Eight neutrons in the 0h11/2 shell with an attraction in J = 4 pairs alone: bounds on the lowest I = 9 level

Eight neutrons occupy one j = 11/2 orbit, a finite basis of 12 states. In MeV,
H = −n₄,
where n_J counts the pairs of angular momentum J = 0, 2, …, 10. The lowest level thus has as many J = 4 pairs as its quantum numbers permit. Bound E, the lowest of the two levels with total spin I = 9.

Bounds are rounded outwards (lower ones down, upper ones up), and the certificate's collected terms down. Gaps and percentages come from the printed numbers.

⟨H⟩ depends only on the mean n_J ≥ 0, so minimizing it under any conditions that every state obeys bounds E from below. There are 8·7/2 = 28 pairs, so E ≥ 28·(−1) = −28. Written as a sum over pairs, I² fixes X = 6 n₂ + 20 n₄ + 42 n₆ + 72 n₈ + 110 n₁₀ at I(I + 1) + 8·6·j(j + 1) = 90 + 1716 = 1806. These sum rules give −14.156, at n₄ = 637/45 and n₁₀ = 623/45.

The square of the rank-k multipole operator (k = 2, …, 11) can't be negative. Recoupled into pairs, it is G_k = 8 + 2 Σ R_k(J) n_J ≥ 0, with R_k(J) = −12{11/2 11/2 J; 11/2 11/2 k} (a 6j symbol). The four holes form pairs too. In a channel of w = 2J + 1 states, reordering the operators counts h_J = n_J + w(1 − 2·8/12) ≥ 0 of them, so n₀ ≥ 1/3, n₂ ≥ 5/3, n₄ ≥ 3, n₆ ≥ 13/3, n₈ ≥ 17/3 and n₁₀ ≥ 7. With v particles unpaired (the seniority), the quasi-spin Casimir gives n₀ = (8 − v)(6 − v)/24. Only v = 4 occurs here, so n₀ = 1/3.

Of these 17 inequalities the minimum violates seven. Each step imposes the violated one that raises the bound most. Only the closest runners-up are named, and bounds come from the unrounded minima.
1. G₄ = 8 + (6006 n₀ + 1614 n₂ − 2593 n₄ − 525 n₆ + 2373 n₈ − 2871 n₁₀)/3003 is −17.5 there. Imposing G₄ ≥ 0 gives E ≥ −9.838, at n₄ ≈ 9.84, n₈ ≈ 10.23 and n₁₀ ≈ 7.94. In its place, n₆ ≥ 13/3 would give −10.882, n₈ ≥ 17/3 would give −11.763 and G₁₀ (which was −5.5) would give −12.018.
2. G₇ = 8 − (461890 n₀ − 204782 n₂ + 127585 n₄ − 114855 n₆ + 182055 n₈ + 27775 n₁₀)/230945 is −6.5 there. Imposing G₇ ≥ 0 gives E ≥ −7.080, at n₂ ≈ 3.39, n₄ ≈ 7.08, n₈ ≈ 7.47 and n₁₀ ≈ 10.06. In its place, n₆ ≥ 13/3 would give −7.326, n₂ ≥ 5/3 would give −8.484 and G₆ (which was −2.0) would give −9.449.
3. Imposing n₆ ≥ 13/3 gives E ≥ −6.692, at n₂ ≈ 0.780, n₄ ≈ 6.69, n₆ = 13/3, n₈ ≈ 7.79 and n₁₀ ≈ 8.41. In its place, n₀ ≥ 1/3 would give −6.830.
4. Imposing n₂ ≥ 5/3 gives E ≥ −5.972, at n₂ = 5/3, n₄ ≈ 5.97, n₆ = 13/3, n₈ ≈ 7.07 and n₁₀ ≈ 8.96. In its place, n₀ ≥ 1/3 would give −6.442.
5. Imposing n₀ ≥ 1/3 gives E ≥ −5.799, at n₀ = 1/3, n₂ = 5/3, n₄ ≈ 5.80, n₆ = 13/3, n₈ ≈ 6.51 and n₁₀ ≈ 9.36.
Now all 17 hold, and G₇ is no longer tight. For a certificate, subtract the conditions with rounded multipliers, collect terms, and give all 28 pairs the lowest coefficient:
H ≥ H − 0.24732 G₄ − 0.57964 h₆ − 0.81263 h₂ − 0.51911 h₀ − 0.011366 (X − 1806)
≥ 22.58762 − 1.01375 n₀ − 1.01376 n₂ − 1.01377 n₄ − 1.01378 n₆ − 1.01379 n₈ − 1.01382 n₁₀
≥ 22.58762 − 28·1.01382 ≥ −5.800. The unrounded certificate, which isn't printed, proves the stronger −5.799.
Leaving out one group at a time, the linear program falls to −6.842 without the hole pairs and to −6.156 without the even-rank G_k, and can spare seniority or the odd-rank G_k.

Trial states in this sector bound E from above. One of greatest G₂, with n_J ≈ 0.33, 2.83, 3.75, 5.22, 6.58, 9.28, gives E ≤ −3.751. The best I = 9 vector in 11 determinants (8 ms), with n_J ≈ 0.33, 2.02, 4.45, 5.11, 7.35, 8.74, gives E ≤ −4.448. The best vector's excess of 1.352 MeV over −5.800 comes from the certificate's terms (multiplier times value in the unrounded state), led by 0.24732·2.47 for G₄ (45%), 0.57964·0.779 for h₆ (33%) and 0.81263·0.352 for h₂ (21%). The other 1% is rounding and smaller terms.

For O of the form a†a†a† (T1) or a†a†a (T2), the three-body terms of O†O + OO† ≥ 0 cancel, which leaves 28 matrix conditions on the n_J, of size ≤ 6. Step 5 violates seven, above all T2 at rank 11/2. With all 28, a minimum (uncertified) has n_J ≈ 0.33, 1.70, 5.30, 4.50, 7.30, 8.87.
conditions | E ≥ | gap | time
sum rules | −14.156 | 1541% | <1 ms
linear program | −5.799 | 214% | 1 ms
+ T1 | −5.799 | 214% | 20 ms
+ T2 | −5.301 | 135% | 50 ms
Gaps to the upper bound are shares of the 0.630 MeV of binding below −3.818, the mean energy of all states. So −5.301 ≤ E ≤ −4.448 MeV, with the lower bound from the T2 row, whose own certificate isn't printed.

Nearby spins have these numbers of levels, two lower bounds and upper bound.
I | levels | linear program | + T1, T2 | E ≤
5 | 2 | −6.481 | −5.832 | −5.066
6 | 4 | −6.344 | −5.902 | −5.291
7 | 2 | −6.185 | −5.606 | −4.139
8 | 4 | −6.003 | −5.554 | −5.217
9 | 2 | −5.799 | −5.301 | −4.448
10 | 3 | −5.572 | −5.107 | −4.157
11 | 1 | −5.322 | −4.844 | −4.161
12 | 2 | −5.049 | −4.564 | −3.503
A further trial vector, of unrestricted spin, puts the ground state at or below −6.295. Run on all 15 possible spins, listed or not, the linear program leaves I ≤ 6 for it, the least bound among the rest being −6.185 at I = 7. Adding T1 and T2 proves that I = 0, the least bound among the rest being −6.285 at I = 2.